The low levels of an electron and 11 charges in a centred pentagonal sandwich

Nucleus 1 (charge 6) is at (0,0,0); nuclei 2–6 (charge 0.25) are at height z = 2.4, 1.8 from the z axis, at azimuths 0°, 72°, …, 288°; nuclei 7–11 (charge 0.25) are at height z = −2.4, 1.8 from the z axis, at azimuths 36°, 108°, …, 324°. They are held fixed. An electron in ℝ³, at distances r₁, …, r₁₁ from them, has H = −½Δ − 6/r₁ − 0.25/r₂ − … − 0.25/r₁₁ in atomic units. Which levels lie below −2.42, and in what order?

Bounds are rounded outwards (lower ones down, upper ones up). Gaps come from the printed bounds.

The point group D₅d makes the sites within {2–11} equivalent. Its 8 symmetry sectors are named here by a function that belongs to each, about the centroid, (s) being the invariant one and φ the azimuth; (x,y), (xy), (xz) and (xyz) are 2-fold. The second level of (s) is called 2(s). One s orbital on each of the 11 sites spans 2×(s), (x,y), (z), (xy), (xz) and (xyz), and the 33 p orbitals span 2×(s), 4×(x,y), 3×(z), 3×(xy), 3×(xz), 3×(xyz), (sin 5φ) and (z sin 5φ).

Charge 6 alone has shells at −18, −9/2 and −2, and the others add −0.833 at its site. First-order perturbation theory within each shell is uncertified, and its states, described in brackets, needn't resemble the true ones. Matched to each sector's levels by rank, it puts 1(s) (1s) near −18.83, 1(z) (2p) near −5.348, 2(s) (2s) near −5.333, 1(x,y) (2p) near −5.326, 3(s) (mostly 3d) near −2.907, 2(z) (3p) near −2.896, 1(xz) (3d) near −2.856, 1(xy) (3d) near −2.788, 2(x,y) (3p) near −2.785 and 4(s) (mostly 3s) near −2.768.

By Birman–Schwinger, the levels below −(2.2)²/2 are as many as the eigenvalues above 2.2 of Σ ZᵢPᵢₙ/n, where Zᵢ is site i's charge and Pᵢₙ projects on its shell n of Sturmians (hydrogen orbitals with exponent 2.2) in the inner product of −½Δ + 2.42. Past shell N, replacing 1/n by 0 can only lower that count, and by 1/(N+1) only raise it. The larger count is finite once 8.5/(N+1) < 2.2, from N = 3 on. Interval arithmetic gives these numbers of levels in each sector, and of states in all:
N | (s) | (x,y) | (z) | (xy) | (xz) | others | states | time
2 | ≥2 | ≥1 | ≥1 | ≥0 | ≥0 | ≥0 | ≥5 | 9 ms
3 | 2–6 | 1–4 | 1–5 | 0–3 | 0–3 | 0–2 | 5–35 | 20 ms
4 | 3–4 | 1–2 | 2 | 0–1 | 0–1 | 0 | 7–14 | 30 ms
6 | 4 | 2 | 2 | 1 | 1 | 0 | 14 | 60 ms
So exactly 14 states, not counting spin, lie below −2.42.

Moving the exponent from 2.2 until a count changes encloses each level E.
level | N=4 (0.1 s) | N=8 (0.3 s) | N=13 (3.2 s) | functions | last gap/(−E)
1(s) | [−21.2, −17.9] | [−19.8, −18.0] | [−19.16, −18.39] | 524 | 4%
2(s) | [−6.14, −4.66] | [−5.62, −5.18] | [−5.47, −5.22] | 524 | 5%
3(s) | [−3.31, −2.47] | [−3.00, −2.83] | [−2.946, −2.889] | 524 | 2%
4(s) | [−3.17, −2.26] | [−2.86, −2.68] | [−2.812, −2.739] | 524 | 3%
1(x,y) | [−6.13, −4.54] | [−5.48, −5.01] | [−5.37, −5.24] | 901 | 2%
2(x,y) | [−3.22, −2.35] | [−2.91, −2.64] | [−2.825, −2.741] | 901 | 3%
1(z) | [−6.14, −4.60] | [−5.50, −5.04] | [−5.39, −5.26] | 519 | 2%
2(z) | [−3.31, −2.48] | [−3.01, −2.75] | [−2.930, −2.854] | 519 | 3%
1(xy) | [−3.16, −2.19] | [−2.83, −2.69] | [−2.795, −2.777] | 899 | 0.6%
1(xz) | [−3.20, −2.32] | [−2.89, −2.76] | [−2.863, −2.847] | 901 | 0.6%
Of 37 pairs of levels in different sectors, these columns order 20, 20 and 29. N = 13 proves 1(s) < (2(s), 1(z), 1(x,y), not fully ordered) < (3(s), 2(z), 1(xz), not fully ordered) < (2(x,y), 4(s), 1(xy), not fully ordered).

The counts are also what Lehmann's method needs. If (H−λ)(H+2.42) is negative on the span of m independent trial functions of a sector, the top m of its counted levels lie above λ. With Ritz's upper bounds, even-tempered s, p, d and f Gaussians of that symmetry give
1(s) in [−18.83388, −18.83330], 2(s) in [−5.33419, −5.33360], 3(s) in [−2.9122, −2.9106] and 4(s) in [−2.7769, −2.7741] (150 functions, 27 s);
1(x,y) in [−5.32661, −5.32628] and 2(x,y) in [−2.7958, −2.7942] (171 functions, 163 s);
1(z) in [−5.34793, −5.34763] and 2(z) in [−2.90332, −2.90254] (126 functions, 27 s);
1(xy) in [−2.7928, −2.7906] (161 functions, 163 s);
1(xz) in [−2.8606, −2.8591] (161 functions, 169 s).
Taking the better of each pair of bounds, 1(s) < 1(z) < 2(s) < 1(x,y) < 3(s) < 2(z) < 1(xz) < 2(x,y) < 1(xy) < 4(s).

The first excitation, to 1(z), costs between 13.4 and 13.5. The first-order estimate wrongly puts 1(xy) below 2(x,y).

With all lengths times 0.5, N = 13 gives 1(s) in [−19.79, −19.48], 1(z) in [−6.266, −6.246], 2(s) in [−6.22, −6.08], 1(x,y) in [−6.115, −6.093], 3(s) in [−3.578, −3.559], 2(z) in [−3.444, −3.417], 1(xz) in [−3.5631, −3.5611], 2(x,y) in [−3.249, −3.222], 1(xy) in [−3.3357, −3.3335] and 4(s) in [−3.225, −3.139]. So on the way 2(z) crosses 1(xz) and 2(x,y) crosses 1(xy).